Is there a gap in a qubit chain with the moves 0101 ↔ 1010, 0111 ↔ 1110 and 1011 ↔ 1101?

Each site of an infinite chain has the states |0⟩, |1⟩, and H = Σhᵢ, where hᵢ acts on 4 consecutive sites as 3P₁ + 3P₂ + 2P₃ + (1/2)P₄, with orthogonal projectors on
P₁: |0101⟩ − 3|1010⟩
P₂: |0111⟩ − 2|1110⟩
P₃: 2|1011⟩ − 3|1101⟩
P₄: the span of |0011⟩, |0100⟩, |1001⟩
Bound Δ, the infimum of the positive spectrum over all finite defects and domain walls between zero-energy states.

All bounds are rounded outwards (lower ones down, upper ones up). The percentage width comes from the printed bounds, as does the percentage after “at least”, which is rounded down.

The moves conserve the count N(1). Up to period 3, the repeating patterns on which no term acts are 0 and 1.

Upper bounds. H maps a finite defect in such patterns only to other shapes and positions of it, and any positive level among these is at least Δ (z is the Bloch phase per step, tried at ±1). A search of hundreds of defects for low levels gave these examples:
- …000 101 000… only hops, in steps of 1. On it 10H = 35 − 9z − 9z⁻¹. At z = 1 this is 17/10.
- …111 0 111… only hops, in steps of 1. On it 65H = 325 − 60z − 60z⁻¹ − 78z³ − 78z⁻³. At z = 1 this is 49/65.
- …000 1 000… cannot move. On it H = 1/2.
- …000 11111110 111… reaches more than 1000 shapes. Keeping 3, 10, 40, 200, 1000 of them, always adding the narrowest neighbour (widths up to 8, 8, 8, 9, 12), and minimizing ⟨H²⟩/⟨H⟩, which ignores zero modes, gives Δ ≤ 2.67, 0.934, 0.708, 0.509, 0.375.

On 5 sites, h₁+h₂ splits the strings on which it acts into connected classes. Those with the lowest nonzero levels are:
00011 (and 5 more with this spectrum): 1/2
00101 01010 10100: [[3,−9,0], [−9,30,−9], [0,−9,32]]/10, characteristic polynomial 200x³ − 1300x² + 1968x − 9, eigenvalues 0.00459, 2.39, 4.11
00111 01110 11100: [[11,−12,0], [−12,30,−12], [0,−12,24]]/10, characteristic polynomial 50x³ − 325x² + 513x − 144, eigenvalues 0.357, 1.90, 4.24
01011 01101 10101 10110 11010: [[119,−120,−117,0,0], [−120,180,0,0,0], [−117,0,390,0,−117], [0,0,0,80,−120], [0,0,−117,−120,531]]/130, eigenvalues 0, 0.376, 1.84, 2.98, 4.80
01111 10111 11011 11101 11110: [[39,0,0,−78,0], [0,79,−60,0,−78], [0,−60,130,−60,0], [−78,0,−60,246,0], [0,−78,0,0,156]]/65, eigenvalues 0, 0.258, 1.93, 3.27, 4.54

On 7 sites, h₁+h₂+h₃+h₄ has these classes:
0000011 (and 15 more with this spectrum): 1/2
0000101 0001010 0010100 0101000 1010000: [[3,−9,0,0,0], [−9,30,−9,0,0], [0,−9,35,−9,0], [0,0,−9,35,−9], [0,0,0,−9,32]]/10, eigenvalues 0.00496, 1.99, 2.77, 3.86, …
0000111 0001110 0011100 0111000 1110000: [[11,−12,0,0,0], [−12,35,−12,0,0], [0,−12,35,−12,0], [0,0,−12,30,−12], [0,0,0,−12,24]]/10, eigenvalues 0.488, 1.18, 2.58, 3.96, …
0001001 (and 8 more with this spectrum): 1
the 17 strings connected to 0001011: eigenvalues 0.0526, 0.128, 0.398, 0.480, …
the 32 strings connected to 0001111: eigenvalues 0.241, 0.542, 0.642, 0.664, …
0010011 (and 3 more with this spectrum): 3/2
the 21 strings connected to 0011111: eigenvalues 0.134, 0.716, 0.896, 0.970, …
0111111 1011111 1101111 1110111 1111011 1111101 1111110: [[39,0,0,−78,0,0,0], [0,79,−60,0,−78,0,0], [0,−60,169,−60,0,−78,0], [−78,0,−60,325,−60,0,−78], [0,−78,0,−60,286,−60,0], [0,0,−78,0,−60,246,0], [0,0,0,−78,0,0,156]]/65, eigenvalues 0.00835, 0.405, 1.96, 2.35, …

Lower bounds. Let εₘ be the least nonzero level of m consecutive terms with open ends. Terms more than 3 apart commute, so their products are ≥ 0, and ‖h‖ ≤ 3. Squaring the block and adding its translates, as Knabe did, then gives Δ ≥ (mεₘ − 3² × 3)/(m − 3), which no length below makes positive. More flexibly, a semidefinite program makes Σᵢⱼhᵢhⱼ/(m − |i − j|) − γΣhᵢ/m + Y⊗1 − 1⊗Y ≥ 0 on the block, where Y acts on the excited states of m − 1 terms, within each class of strings that they connect. Over all translates Y cancels and only distant products are missing, so H² ≥ γH and Δ ≥ γ.
m | largest matrix | εₘ ≥ | in the class of | unknowns in Y | γ | seconds
4 | 32 | 0.00496 | 0000101 | 217 | fails (≈ −0.066) | 0.1
5 | 61 | 0.00496 | 00000101 | 999 | 0.212 | 0.8
6 | 123 | 0.00496 | 000000101 | 4374 | 0.292 | 18
7 | 240 | 0.00496 | 0000000101 | – | not run | 0.2

What mattered at m = 5. Each version of that inequality is limited by a worst block state (uncertified), whose products at distance 0, 1, … add up to about the best γ, in units of its energy. With Y = 0 it has 2, 55, <1, 13, 30% of its energy on successive terms, whereas Y forces equal shares.
version | % of its energy in the leading parts of h | products by distance | γ
Y = 0 | P₄: 52, P₁: 46, P₃: 2, the rest: <1 | 1.668, −0.429, −0.271, −2.631, 0.081 | none
no products beyond distance 3 | P₄: 53, P₂: 22, P₃: 20, P₁: 5 | 1.4695, −0.3183, −0.6851, −0.4038 | 0.0622
full | P₄: 62, P₂: 22, P₃: 13, P₁: 3 | 1.319, −0.242, −0.594, −0.383, 0.112 | 0.212

So 0.292 ≤ Δ ≤ 0.375, a width of 22% of the upper bound. The level ε₇ ≤ 0.00497, with ≈0, ≈0, ≈0, <1, 2, 22, 76% of its energy on successive terms, lies at least 98% below Δ: the ends put it inside the bulk gap.